One electron on the bare nuclei of C₄H₆O (SMILES C=C=CCO)

The 11 nuclei of C₄H₆O are fixed by this idealized Z-matrix, in bohr and degrees:
C1
C2 C1 2.45
C3 C2 2.45 C1 180
C4 C3 2.8 C2 125
O5 C4 2.7 C3 109 C2 110
H6 C1 2.05 C2 121 C4 −120
H7 C1 2.05 C2 121 H6 180
H8 C3 2.05 C2 119 C4 180
H9 C4 2.05 C3 112 C2 −10
H10 C4 2.05 C3 110 C2 −130
H11 O5 1.85 C4 107 C3 −55
One nonrelativistic electron in ℝ³ has H = −½Δ − Σ Zᵢ/rᵢ in atomic units. We enclose the deepest levels of this ion, C₄H₆O³⁷⁺.

Bounds are rounded outwards (lower ones down, upper ones up). Percentages come from the printed numbers.

Near a nucleus Z, the other 10 attract by Φ + U₁ + U₂ + …, where the multipole Uₗ has the angular mean square (Mₗrˡ)²/(2l+1), so M₁ is the field. Its 1s level should be near e = −Z²/2 − Φ. Distances are shown rounded, but all sums use them unrounded.
C1: Φ = 6/2.45 + 6/4.9 + 6/6.90 + 8/8.47 + 2×1/2.05 + 1/6.16 + 1/6.74 + 1/8.34 + 1/7.79 ≈ 7.022, so e ≈ −25.022. The fields, 1.0 from C2, 0.25 from C3, 0.24 from H6, 0.24 from H7 and 6 more, combine to M₁ = 1.30; M₂ = 0.490 and M₃ = 0.244.
C2: Φ = 2×6/2.45 + 6/4.66 + 8/6.32 + 2×1/3.92 + 1/3.88 + 1/4.99 + 1/6.06 + 1/5.95 ≈ 8.753, so e ≈ −26.753. The fields, 1.0 from C1, 1.0 from C3, 0.28 from C4, 0.20 from O5 and 6 more, combine to M₁ = 0.489; M₂ = 0.913 and M₃ = 0.016.
C3: Φ = 6/4.9 + 6/2.45 + 6/2.8 + 8/4.48 + 2×1/6.21 + 1/2.05 + 1/4.04 + 1/3.996 + 1/4.69 ≈ 9.123, so e ≈ −27.123. The fields, 1.0 from C2, 0.77 from C4, 0.40 from O5, 0.25 from C1 and 6 more, combine to M₁ = 0.899; M₂ = 0.560 and M₃ = 0.277.
C4: Φ = 6/6.90 + 6/4.66 + 6/2.8 + 8/2.7 + 1/8.34 + 1/7.84 + 1/4.13 + 2×1/2.05 + 1/3.69 ≈ 8.999, so e ≈ −26.999. The fields, 1.1 from O5, 0.77 from C3, 0.28 from C2, 0.24 from H9 and 6 more, combine to M₁ = 1.07; M₂ = 0.306 and M₃ = 0.285.
O5: Φ = 6/8.47 + 6/6.32 + 6/4.48 + 6/2.7 + 1/9.45 + 1/9.75 + 1/5.26 + 1/3.87 + 1/3.90 + 1/1.85 ≈ 6.674, so e ≈ −38.674. The fields, 0.82 from C4, 0.30 from C3, 0.29 from H11, 0.15 from C2 and 6 more, combine to M₁ = 1.42; M₂ = 0.341 and M₃ = 0.167.

Cutting space into disjoint balls and their exterior, with Neumann conditions, lowers every level. For a nucleus alone in a ball of radius d, the slopes of hydrogen's regular s and p solutions at Zd give floors, in units of Z²: O (d = 1.1) has its first two levels above −0.501×64 and −0.151×64; C (d = 0.9) has its first two levels above −0.504×36 and −0.183×36; H (d = 0.6) has no level under −2.557. In O5's ball the others attract by at most Σ Z/(distance − 1.1) ≈ 6/7.37 + 6/5.22 + 6/3.38 + 6/1.6 + 1/8.35 + 1/8.65 + 1/4.16 + 1/2.77 + 1/2.80 + 1/0.75, which rounds up to 10.1. The exterior's potential is harmonic, so it is lowest on some ball's surface. For each ball, here are that attraction, the floors under its first two levels, and the floor under the potential on its surface.
ball | others | first | second | surface
C1 | 9.9 | −28.1 | −16.5 | −16.6
C2 | 12.5 | −30.7 | −19.1 | −19.2
C3 | 13.0 | −31.2 | −19.6 | −19.7
C4 | 12.9 | −31.1 | −19.5 | −19.6
O5 | 10.1 | −42.2 | −19.8 | −17.4
H11 (the worst H) | 12.7 | −15.3 | – | −14.4
So at most 5 levels lie under ρ = −19.8, set by O5's second level, and the ground energy is at least −42.2, against −722 for the united atom.

With that count, Temple's lower bound lies about σ²/(−19.8 − e) under the energy of a trial function with variance σ². A plain 1s has σ² ≈ M₁²/Z² + 9M₂²/2Z⁴ + 45M₃²/Z⁶. The factor 1 + Σ Uₗ(1/(lZ²) + r/((l+1)Z)), over l ≤ L, cancels those multipoles and gains about 9M₁²/4Z⁴ + 15M₂²/2Z⁶ + 525M₃²/8Z⁸.
C1: σ² ≈ 1.30²/36 + 0.490²/288 + 0.244²/1037 ≈ 0.048, and with every remainder bounded it is at most 0.049, costing 0.049/5.22 = 0.0094. Polarizing gains 0.0029 + 3.9×10⁻⁵ + 2.3×10⁻⁶, and leaves σ² ≤ 0.0014, 0.00020, 0.00011 for L = 1, 2, 3.
C2: σ² ≈ 0.489²/36 + 0.913²/288 + 0.016²/1037 ≈ 0.0095, and with every remainder bounded it is at most 0.0097, costing 0.0097/6.95 = 0.0014. Polarizing gains 0.00042 + 0.00013 + 1.0×10⁻⁸, and leaves σ² ≤ 0.0031, 3.1×10⁻⁵, 3.0×10⁻⁵ for L = 1, 2, 3.
C3: σ² ≈ 0.899²/36 + 0.560²/288 + 0.277²/1037 ≈ 0.024, and with every remainder bounded it is at most 0.024, costing 0.024/7.32 = 0.0033. Polarizing gains 0.0014 + 5.0×10⁻⁵ + 3.0×10⁻⁶, and leaves σ² ≤ 0.0013, 0.00013, 3.0×10⁻⁵ for L = 1, 2, 3.
C4: σ² ≈ 1.07²/36 + 0.306²/288 + 0.285²/1037 ≈ 0.032, and with every remainder bounded it is at most 0.033, costing 0.033/7.20 = 0.0046. Polarizing gains 0.0020 + 1.5×10⁻⁵ + 3.2×10⁻⁶, and leaves σ² ≤ 0.00050, 0.00015, 4.9×10⁻⁵ for L = 1, 2, 3.
O5: σ² ≈ 1.42²/64 + 0.341²/910 + 0.167²/5825 ≈ 0.032, and with every remainder bounded it is at most 0.032, costing 0.032/18.9 = 0.0017. Polarizing gains 0.0011 + 3.3×10⁻⁶ + 1.1×10⁻⁷, and leaves σ² ≤ 0.00018, 1.6×10⁻⁵, 1.1×10⁻⁵ for L = 1, 2, 3.

Lehmann's method treats the 5 functions together: if (H−λ)(H−ρ) is negative on the span of m of them, m levels lie between λ and ρ. Terms between sites are bounded by Cauchy–Schwarz. This and Ritz's upper bounds take 0.7 s of interval arithmetic. The table has each level's enclosure without polarization, its widths before rounding as L grows, and the best enclosure.
level | near | L=0 | widths at L=1, 2, 3 | best | width/Φ
1 | O5 | [−38.6760, −38.6742] | 9×10⁻⁶, 8×10⁻⁷, 5×10⁻⁷ | [−38.6753477, −38.6753471] | 9×10⁻⁶%
2 | C3 | [−27.1268, −27.1234] | 0.0002, 3×10⁻⁵, 1×10⁻⁵ | [−27.12495, −27.12493] | 0.0002%
3 | C4 | [−27.0037, −26.9990] | 7×10⁻⁵, 2×10⁻⁵, 1×10⁻⁵ | [−27.00113, −27.00111] | 0.0002%
4 | C2 | [−26.7548, −26.7533] | 0.0004, 1×10⁻⁵, 1×10⁻⁵ | [−26.753893, −26.753882] | 0.0001%
5 | C1 | [−25.0315, −25.0222] | 0.0003, 4×10⁻⁵, 2×10⁻⁵ | [−25.02530, −25.02526] | 0.0006%

The C levels spread over at least 2.09, from C3 up to C1. To more digits C1's e is in [−25.0222763, −25.0222762], so level 5 lies between 0.00298 and 0.00303 below it. The balls' −42.2 was 9.1% too low.